Sums of squares for a spin-½ chain with XZX, YY and X terms

Each site n ∈ ℤ has a spin ½, with Pauli matrices Xₙ, Yₙ, Zₙ, and

H = Σₙ [−XₙZₙ₊₁Xₙ₊₂ + 2 YₙYₙ₊₁ − Xₙ].

Bound the ground-state energy per site, e, by writing H as a constant plus squares.

Bounds are rounded outwards (lower ones down, upper ones up), but values after ≈ are rounded to the nearest. Gaps come from the printed numbers, unless stated otherwise.

Term by term, e ≥ −4. Anticommuting terms do better: (−X₁Z₂X₃ + 2Y₃Y₄)² = 5, which leaves −X₁, so e ≥ −1 − √5 ≥ −3.237.

A square A†A has a nonnegative mean, and a Pauli string's lies in [−1, 1]. Write ≃ for equality once summed over translates.
A = 8 − 3X₃ + X₂X₃ − X₂Z₃ + 7Y₃Y₄ − 3X₁Z₂X₃ + iX₂Z₃Y₄ has A†A = 134 − 6X₂ − 48X₃ + 18X₁Z₂ + 2X₂X₃ − 16X₂Z₃ + 114Y₃Y₄ + 6X₁Y₂Y₃ − 48X₁Z₂X₃ − 6X₂Y₃Y₄ ≃ 134 − 54X₁ + 2X₁X₂ + 2X₁Z₂ + 114Y₁Y₂ − 48X₁Z₂X₃.
The summand of H is then ≃ (1/57) A†A − 134/57 − (1/19) X₁ − (2/57) X₁X₂ − (2/57) X₁Z₂ − (3/19) X₁Z₂X₃, so e ≥ −134/57 − 1/19 − 2/57 − 2/57 − 3/19 = −50/19 ≈ −2.6316.

A better choice:
B = 9 − 7X₂ − 4iY₁Z₂ + 6Y₃Y₄ − 2X₁Z₂X₃ has B†B = 186 − 126X₂ + 56Y₁Y₂ + 108Y₃Y₄ − 16Z₁X₃ − 36X₁Z₂X₃ − 84X₂Y₃Y₄ ≃ 186 − 126X₁ + 164Y₁Y₂ − 16Z₁X₃ − 84X₁Y₂Y₃ − 36X₁Z₂X₃.
C = 11 − 4X₃ − 2X₂Z₃ + 9Y₃Y₄ − 5X₁Z₂X₃ has C†C = 247 − 88X₃ + 40X₁Z₂ − 44X₂Z₃ + 198Y₃Y₄ + 20X₁Y₂Y₃ − 110X₁Z₂X₃ ≃ 247 − 88X₁ − 4X₁Z₂ + 198Y₁Y₂ + 20X₁Y₂Y₃ − 110X₁Z₂X₃.
D = 5 − 2X₃ + iY₁Z₂ + 4Y₃Y₄ − 2X₁Z₂X₃ has D†D = 50 − 20X₃ + 8X₁Z₂ + 40Y₃Y₄ + 4Z₁X₃ − 20X₁Z₂X₃ ≃ 50 − 20X₁ + 8X₁Z₂ + 40Y₁Y₂ + 4Z₁X₃ − 20X₁Z₂X₃.
The summand of H is then ≃ 0.00185 B†B + 0.00778 C†C + 0.0039 D†D − 2.46076 − 0.00426 X₁ − 0.00008 X₁Z₂ + 0.00016 Y₁Y₂ + 0.014 Z₁X₃ − 0.0002 X₁Y₂Y₃ + 0.0004 X₁Z₂X₃, so e ≥ −2.47986, after subtracting the sizes of the leftover strings.

Matrix-product states of bond dimension χ give e ≤ −2.127 (χ = 2), −2.179 (χ = 4), −2.230 (χ = 8) and −2.232 (χ = 16 to 32). From its unrounded means, the best has ⟨B†B⟩ = 20, ⟨C†C⟩ = 22.1 and ⟨D†D⟩ = 5.3. With their weights these contribute 0.037 + 0.172 + 0.021 = 0.230 to its excess of about 0.248 over −2.47986, and the leftover strings the rest. The best product state found has −2.125, which puts the correlation energy at about 0.107. Gaps to −2.232 below are fractions of that.

A semidefinite program finds the best squares built from all strings, of limited length, in a window of sites, with leftover terms of H bounded by their size:

most factors | most sites spanned | window | strings | e ≥ | gap | time
1 | 1 | 4 | 13 | −3.171 | 878% | 0.02 s
1 | 1 | 12 | 37 | −3.156 | 864% | 0.03 s
2 | 2 | 4 | 40 | −2.368 | 127% | 0.03 s
2 | 2 | 10 | 112 | −2.346 | 107% | 0.3 s
2 | 3 | 6 | 100 | −2.325 | 87% | 0.2 s
3 | 3 | 4 | 112 | −2.327 | 89% | 0.1 s
3 | 3 | 6 | 208 | −2.324 | 86% | 1 s
2 | 3 | 10 | 184 | −2.308 | 71% | 3 s

So −2.308 ≤ e ≤ −2.232. The lower bound comes from the row (2, 3, 10), by a separate certificate that is not printed. The row (2, 3, 6) falls from −2.325 to −2.327 when the squares may not use Xₙ anywhere, −2.327 without YₙXₙ₊₁, −2.327 without XₙYₙ₊₁ and −2.327 without Zₙ. Dropping YₙZₙ₊₁, ZₙYₙ₊₁, ZₙYₙ₊₂ or YₙZₙ₊₂ alone widens its unrounded gap by under 2%. Other strings, which it uses no more than these, were not tested.

uncertified mean | best row's optimum | trial state
XₙZₙ₊₁Xₙ₊₂ | 0.347 | 0.220
YₙYₙ₊₁ | −0.886 | −0.897
Xₙ | 0.189 | 0.218
XₙZₙ₊₁ | 0.004 | 0.003
ZₙXₙ₊₂ | −0.048 | −0.024
XₙYₙ₊₁Yₙ₊₂ | −0.165 | −0.193